The fourth gap of the optical superlattice 6 cos 2x − 10 cos 4x

An atom on the infinite line has H = −d²/dx² + V with V = 6 cos 2x − 10 cos 4x, of period π, in recoil units. Bound the gap between bands 4 and 5.

Bounds are rounded outwards (lower ones down, upper ones up). Percentages, and bounds on the gap for this V, come from the printed numbers.

V is even, so by Floquet theory gap n lies between the levels aₙ and bₙ that grow out of cos nx and sin nx. Here they are a₄ and b₄, of period π. Adding the amplitudes gives V ≥ v = −16.

a₄ is the third level among 1, cos 2x, cos 4x, …, where
V × 1 = 6 cos 2x − 10 cos 4x
V cos 2x = 3 − 5 cos 2x + 3 cos 4x − 5 cos 6x
V cos 4x = −5 + 3 cos 2x + 3 cos 6x − 5 cos 8x
V cos 6x = −5 cos 2x + 3 cos 4x + 3 cos 8x − 5 cos 10x
V cos 8x = −5 cos 4x + 3 cos 6x + 3 cos 10x − 5 cos 12x
Twice the mean of f(H − E)g, for f and g up to cos 8x, is the matrix

  [−2E, 6, −10, 0, 0]
  [6, −1 − E, 3, −5, 0]
  [−10, 3, 16 − E, 3, −5]
  [0, −5, 3, 36 − E, 3]
  [0, 0, −5, 3, 64 − E]

At E = 17.897 its pivots in Gaussian elimination (exact in sign) are −35.8, −17.9, 0.995, 12.5 and −0.000204. As three are negative, min–max gives a₄ < 17.897. On the omitted waves H − E ≥ q² + v − E, where q ≥ 10 is the wave number. So the Schur complement is at least the matrix minus Σ uuᵀ/(q² + v − E), with u each wave's column of couplings. For the lower bound take E = 17.877:

omitted | u | denominator
cos 10x | (0, 0, 0, −5, 3) | 100 − 16 − 17.877 = 66.123
cos 12x | (0, 0, 0, 0, −5) | 144 − 16 − 17.877 = 110.123

The entries that change are
(4, 4): 18.123 − 25/66.123 ≈ 17.74492
(4, 5): 3 + 15/66.123 ≈ 3.22685
(5, 5): 46.123 − 9/66.123 − 25/110.123 ≈ 45.75987

The pivots become −35.8, −17.9, 1.02, 12.3 and 0.0704. As only two are negative, a₄ ≥ 17.877.

b₄ is the second level among sin 2x, sin 4x, sin 6x, …, where
V sin 2x = 5 sin 2x + 3 sin 4x − 5 sin 6x
V sin 4x = 3 sin 2x + 3 sin 6x − 5 sin 8x
V sin 6x = −5 sin 2x + 3 sin 4x + 3 sin 8x − 5 sin 10x
V sin 8x = −5 sin 4x + 3 sin 6x + 3 sin 10x − 5 sin 12x
V sin 10x = −5 sin 6x + 3 sin 8x + 3 sin 12x − 5 sin 14x
Up to sin 10x the matrix is

  [9 − E, 3, −5, 0, 0]
  [3, 16 − E, 3, −5, 0]
  [−5, 3, 36 − E, 3, −5]
  [0, −5, 3, 64 − E, 3]
  [0, 0, −5, 3, 100 − E]

At E = 16.577 its pivots are −7.58, 0.611, 21.0, 0.362 and −7.58. As two are negative, b₄ < 16.577. For the lower bound take E = 16.574:

omitted | u | denominator
sin 12x | (0, 0, 0, −5, 3) | 144 − 16 − 16.574 = 111.426
sin 14x | (0, 0, 0, 0, −5) | 196 − 16 − 16.574 = 163.426

The entries that change are
(4, 4): 47.426 − 25/111.426 ≈ 47.2016
(4, 5): 3 + 15/111.426 ≈ 3.1346
(5, 5): 83.426 − 9/111.426 − 25/163.426 ≈ 83.1923

The pivots become −7.57, 0.614, 21.0, 0.434 and 3.98. As only one is negative, b₄ ≥ 16.574.

So 1.3 ≤ a₄ − b₄ ≤ 1.323. With other numbers of waves in each sector:

waves | b₄ | a₄ | uncertainty/gap | time
3 | [16.34, 17.06] | [16.7, 18.8] | 216% | 3 ms
4 | [16.5734, 16.5807] | [17.60, 18.45] | 66% | 2 ms
5 | [16.5742, 16.5767] | [17.877, 17.897] | 1.7% | 3 ms
6 | [16.574513, 16.574530] | [17.8806, 17.8839] | 0.25% | 3 ms
7 | [16.5745144, 16.5745166] | [17.881080, 17.881122] | 0.0034% | 3 ms
8 | [16.57451462, 16.57451464] | [17.8810840, 17.8810869] | 0.00022% | 3 ms

The gap therefore lies in [1.30656936, 1.30657228].

Perturbatively, a₄ − b₄ is about twice the amplitude for scattering from wave number −4 to 4. Keeping only forward steps:
−4 → −2 → 0 → 2 → 4: 3×3×3×3/(12×16×12) ≈ 0.0352
−4 → −2 → 0 → 4: 3×3×(−5)/(12×16) ≈ −0.234
−4 → −2 → 2 → 4: 3×(−5)×3/(12×12) ≈ −0.313
−4 → 0 → 2 → 4: (−5)×3×3/(16×12) ≈ −0.234
−4 → 0 → 4: (−5)×(−5)/16 ≈ 1.56
Twice their sum is about 1.63, which is 1.25 times the true value.

Changing one amplitude:

amplitude of cos 4x | a₄ − b₄
10 | [3.56, 3.57]
0 | [0.0660, 0.0661]
−5 | [0.0640, 0.0641]
−10 | [1.30, 1.31]
−20 | [5.51, 5.52]
−30 | [10.5, 10.6]